Quantum bond vibrations in a C₁₄H₁₂ skeleton with one four-membered ring and one seven-membered ring

In a Su–Schrieffer–Heeger model without Coulomb terms, 14 π electrons in all, each of spin ½, move on 14 carbon atoms, bonded along 1–2–3–4–5–6–7–8–9–10–11–12, 5–11, 8–14–13–9. The one-electron matrix h has −t on each of the 15 bonds, and each t is the coordinate of its own untruncated oscillator, with the potential (t − 1)²/κ and the quantum ω. In units of an unstrained bond's hopping, κ = 0.8 and ω = 0.05. Enclose the ground energy E, counted from the free oscillators' zero-point energy.

Bounds are rounded outwards (lower ones down, upper ones up), and both terms of a bond's energy are rounded so as to lower it. The tables' gaps come from the printed numbers.

At t = 1, det(x + h) = x¹⁴ − 15x¹² + 83x¹⁰ − 211x⁸ − 2x⁷ + 252x⁶ + 6x⁵ − 129x⁴ − 2x³ + 23x² − 1. The occupied Hückel levels are −2.395, −1.996, −1.567, −1.384, −0.801, −0.462, −0.258, which before rounding give −17.725. A Lewis structure that doubles 1–2, 3–4, 5–6, 7–8, 9–10, 11–12, 13–14, at t = 1.8, gives E ≤ −7·2.8 = −19.6.

At any geometry the electrons' energy is at least −tr|X|, with X = h − μ, and tr|X| ≤ tr(A + XA⁻¹X)/2 for every matrix A > 0. That is quadratic in the t's, so H lies above a set of softened harmonic oscillators. For μ = 0 and a diagonal A, each atom adds −A/2. A bond gains −ct², with c the mean of 1/A on its two atoms, and its ground energy is −c/(1 − κc) + (ω/2)(√(1 − κc) − 1).
A = 2.3, as in McClelland's bound, gives E ≥ −14·1.15 − 15(0.6667 + 0.0049) = −26.174. Better, take A = 1.7 on the two atoms with one bond, 2.2 on the eight atoms with two bonds and 2.6 on the four atoms with three bonds:
one bond of type 1–2: c = 195/374, 1 − κc = 109/187, energy −0.8945 − 0.006
one bond of type 1–3: c = 215/442, 1 − κc = 135/221, energy −0.7963 − 0.0055
four bonds of type 2–2: c = 5/11, 1 − κc = 7/11, energy −0.7143 − 0.0051
seven bonds of type 2–3: c = 60/143, 1 − κc = 95/143, energy −0.6316 − 0.0047
two bonds of type 3–3: c = 5/13, 1 − κc = 9/13, energy −0.5556 − 0.0042
So E ≥ −(2·1.7 + 8·2.2 + 4·2.6)/2 − 1·0.9005 − 1·0.8018 − 4·0.7194 − 7·0.6363 − 2·0.5598 = −25.8536.

From above, relaxing the bonds to t = 1 + κp, with p the bond order, moves the levels to −3.41, −2.86, −2.37, −2.12, −1.35, −0.95, −0.58, at an elastic cost of 4.854. From the unrounded levels, that determinant gives E ≤ −22.419, and mixing in states with one phonon and one electron–hole pair gives E ≤ −22.445 (30 ms). The unrounded levels' HOMO–LUMO gap goes from 0.504 to 1.181. The tables give upper minus lower bound relative to the upper bound's gain over Hückel, here 4.720. The choice A = |X|, with μ at the Fermi level, makes the inequality exact at one geometry. At the relaxed one its diagonal is 1.60, 2.10, 1.93, 1.96, 2.20, 1.88, 1.96, 2.09, 2.16, 1.90, 2.35, 1.47, 1.82, 1.85. The first two rows are worked above, and each later bound is a separate certificate with a full matrix A.
A | E ≥ | gap
a number | −26.174 | 79%
by number of bonds | −25.8536 | 72%
|X| with every t ≈ 1.47 | no bound: the oscillators are unstable | undefined
|X| at the relaxed geometry | −22.551 | 2.2%
optimized (50 ms) | −22.550 | 2.2%

At the relaxed geometry the comparison potential touches the true one and is convex, so for classical nuclei that geometry is the global minimum (to 10⁻⁶ in energy). The optimized A leaves frequencies of 0.37, 0.47, 0.54, 0.55, 0.59, 0.61, 0.63, 0.65, 0.69, 0.73, 0.75, 0.79, 0.80, 0.82, 0.84 times ω. Against the determinant it loses 0.131, 1.0% of that in the potential's minimum and 99.0% in zero-point energy, while the phonon admixture gains 0.026. Uncertified:
bonds | Hückel p | relaxed t | mean t in the lower bound
1–2 | 0.86 | 1.74 | 1.73
2–3 | 0.49 | 1.31 | 1.31
3–4 | 0.76 | 1.68 | 1.67
4–5 | 0.50 | 1.32 | 1.33
5–6 | 0.67 | 1.62 | 1.60
5–11 | 0.39 | 1.27 | 1.27
6–7 | 0.57 | 1.37 | 1.39
7–8 | 0.71 | 1.65 | 1.63
8–9 | 0.33 | 1.22 | 1.23
8–14 | 0.43 | 1.27 | 1.27
9–10 | 0.78 | 1.68 | 1.67
9–13 | 0.40 | 1.25 | 1.25
10–11 | 0.45 | 1.29 | 1.29
11–12 | 0.79 | 1.69 | 1.69
13–14 | 0.73 | 1.68 | 1.67

one change | range of relaxed t | E ≥, relaxed A | E ≥, optimized A | E ≤ | gap
ω = 0.03 | as above | −22.499 | −22.498 | −22.435 | 1.3%
ω = 0.3 | as above | −23.210 | −23.166 | −22.560 | 13%
ω = 0.5 | as above | −23.737 | −23.626 | −22.637 | 20%
ω = 1 | as above | −25.054 | −24.685 | −22.791 | 37%
κ = 0.1 | 1.03 to 1.09 | −18.318 | −18.318 | −18.299 | 3.3%
κ = 0.2 | 1.06 to 1.18 | −18.913 | −18.912 | −18.878 | 2.9%
κ = 0.3 | 1.09 to 1.27 | −19.511 | −19.510 | −19.460 | 2.9%
κ = 1.2 | 1.31 to 2.13 | −25.048 | −25.047 | −24.914 | 1.9%
κ = 1.5 | 1.36 to 2.43 | −26.957 | −26.955 | −26.807 | 1.6%